The order of 2 forms of CH₃B, by two-sided energy bounds

A. H₂CBH is planar (yz), with C–B–H′ in that order along the twofold axis z. It has C–H = 1.10 Å, C–B = 1.38 Å, B–H′ = 1.19 Å and ∠HCB = 122°. Its state is the lowest ¹A₁ in C₂v, from 4a₁² 1b₂² 5a₁² 1b₁².
B. H₃CB has C–B in that order along the threefold axis z, and one H in the yz plane. It has C–H = 1.11 Å, C–B = 1.54 Å and ∠HCB = 110°. Its state is the lowest ¹A′ in Cs, from 4a₁² 1e⁴ 5a₁².

At each geometry Ĥ is the Coulomb Hamiltonian of 8 electrons (6 more are frozen) in 9 orbitals: the highest occupied orbitals of restricted Hartree–Fock in cc-pVDZ, and the virtual combinations that complete the STO-3G space by largest overlap, less the highest. Its rounded integrals define a finite-basis problem, not the continuum one. Bound the energy differences, in mEh, from k Lanczos steps on each Hartree–Fock (HF) determinant. Bounds are rounded outwards. Widths are taken from the printed bounds; other table entries, intermediate steps and diagnostics use unrounded values.

As exceptions, Ritz differences, bounds on differences and percentages based on them come from bounds that are already rounded. The percentage after “at least” is rounded down.

Count each spectrum from its own HF energy (−64.227 Eh for A), so that the first Lanczos element is a₁ = 0. Later diagonal elements are a_k, and off-diagonal ones b_k. β is the second level rounded down, proved by an untimed Cholesky factorization of the whole matrix with its lowest state lifted. Percentages are the largest uncertified weights of excitations.
form | HF energy | states | second level | β | largest part of b₁² | b₁ | a₂ | b₂
A | 0 | 1408 | 43% 1b₂ → 2b₂ | 319 | 15% 1b₁² → 2b₁² | 303.63 | 1547.42 | 607.76
B | 33.07995 | 2688 | 95% 5a₁ → 2e | 135 | 41% 1e² → 3e² | 285.87 | 1518.56 | 584.13

The lowest Ritz value U is an upper bound, and Temple's U − σ²/(β − U) a lower one. Lehmann's, the best from the same moments, is the lowest level after adding the diagonal element that makes β an eigenvalue. Take k = 2. For A, U = 1547.42/2 − √(1547.42²/4 + 303.63²) ≈ −57.44, with the residual σ = 607.76×57.44/√(303.63² + 57.44²) = 112.97, so Temple gives −57.44 − 112.97²/376.44 ≈ −91.4. Lehmann's extra element is 319 + 607.76²/(1547.42 − 319 + 303.63²/319) = 562.4, which gives −86.6. For B, U = 1518.56/2 − √(1518.56²/4 + 285.87²) ≈ −52.03, with the residual σ = 584.13×52.03/√(285.87² + 52.03²) = 104.60, so Temple gives −52.03 − 104.60²/187.03 ≈ −110.6. Lehmann's extra element is 135 + 584.13²/(1518.56 − 135 + 285.87²/135) = 306.6, which gives −103.5.

To enclose the difference between B and A (uncertified, 36.58), start from that of the HF energies, add a bound on the first one's correlation energy, and subtract the opposite bound on the second's. The correlation energies shown use Lehmann's bound:
k | ms | correlation, A | correlation, B | Ritz difference (no bound) | Temple | Lehmann | width/difference
1 | 6 | [−289.1, 0] | [−605.4, 0] | 33.1 | [−572.4, 322.2] | [−572.4, 322.2] | 24
2 | 13 | [−86.6, −57.4] | [−103.5, −52.0] | 38.5 | [−20.2, 72.5] | [−13.1, 67.7] | 2.2
3 | 18 | [−71.4, −63.8] | [−75.7, −58.7] | 38.18 | [10.6, 49.5] | [21.1, 45.8] | 0.68
4 | 23 | [−68.1, −65.8] | [−67.2, −61.7] | 37.18 | [28.0, 41.1] | [31.6, 39.5] | 0.22
6 | 34 | [−66.63, −66.41] | [−63.49, −62.83] | 36.66 | [35.59, 37.02] | [35.99, 36.88] | 0.024
8 | 44 | [−66.501, −66.480] | [−63.08, −62.96] | 36.60 | [36.379, 36.639] | [36.479, 36.621] | 0.0039
10 | 54 | [−66.492, −66.489] | [−63.002, −62.989] | 36.58 | [36.560, 36.587] | [36.566, 36.583] | 0.00046

Against the uncertified −66.49 and −62.99, the printed upper bounds at k = 4 are off by 0.69 and 1.29, which cancel to 0.6 in their difference. In the enclosure they add, along with Lehmann's 1.61 and 4.21, to 7.8 before its own rounding. The first row to prove that B lies above A is k = 3. Correlation within this space raises the difference by at least 10%.

form | largest weights (uncertified) | correlation, k = 10 | above A | kJ/mol | CCSD(T), kJ/mol
A | 95% RHF and 2.1% 1b₁² → 2b₁² | [−66.492, −66.489] | 0 | 0 | 0
B | 94% RHF and 2.3% 5a₁² → 2e² | [−63.002, −62.989] | [36.566, 36.583] | [96.00, 96.05] | 90.1

No other symmetry of the same spin in this space falls below these bounds. The last column, uncertified, correlates the valence electrons in all of cc-pVDZ. It puts B 6.2% below the middle of its interval, an effect of the small space that the bounds do not cover.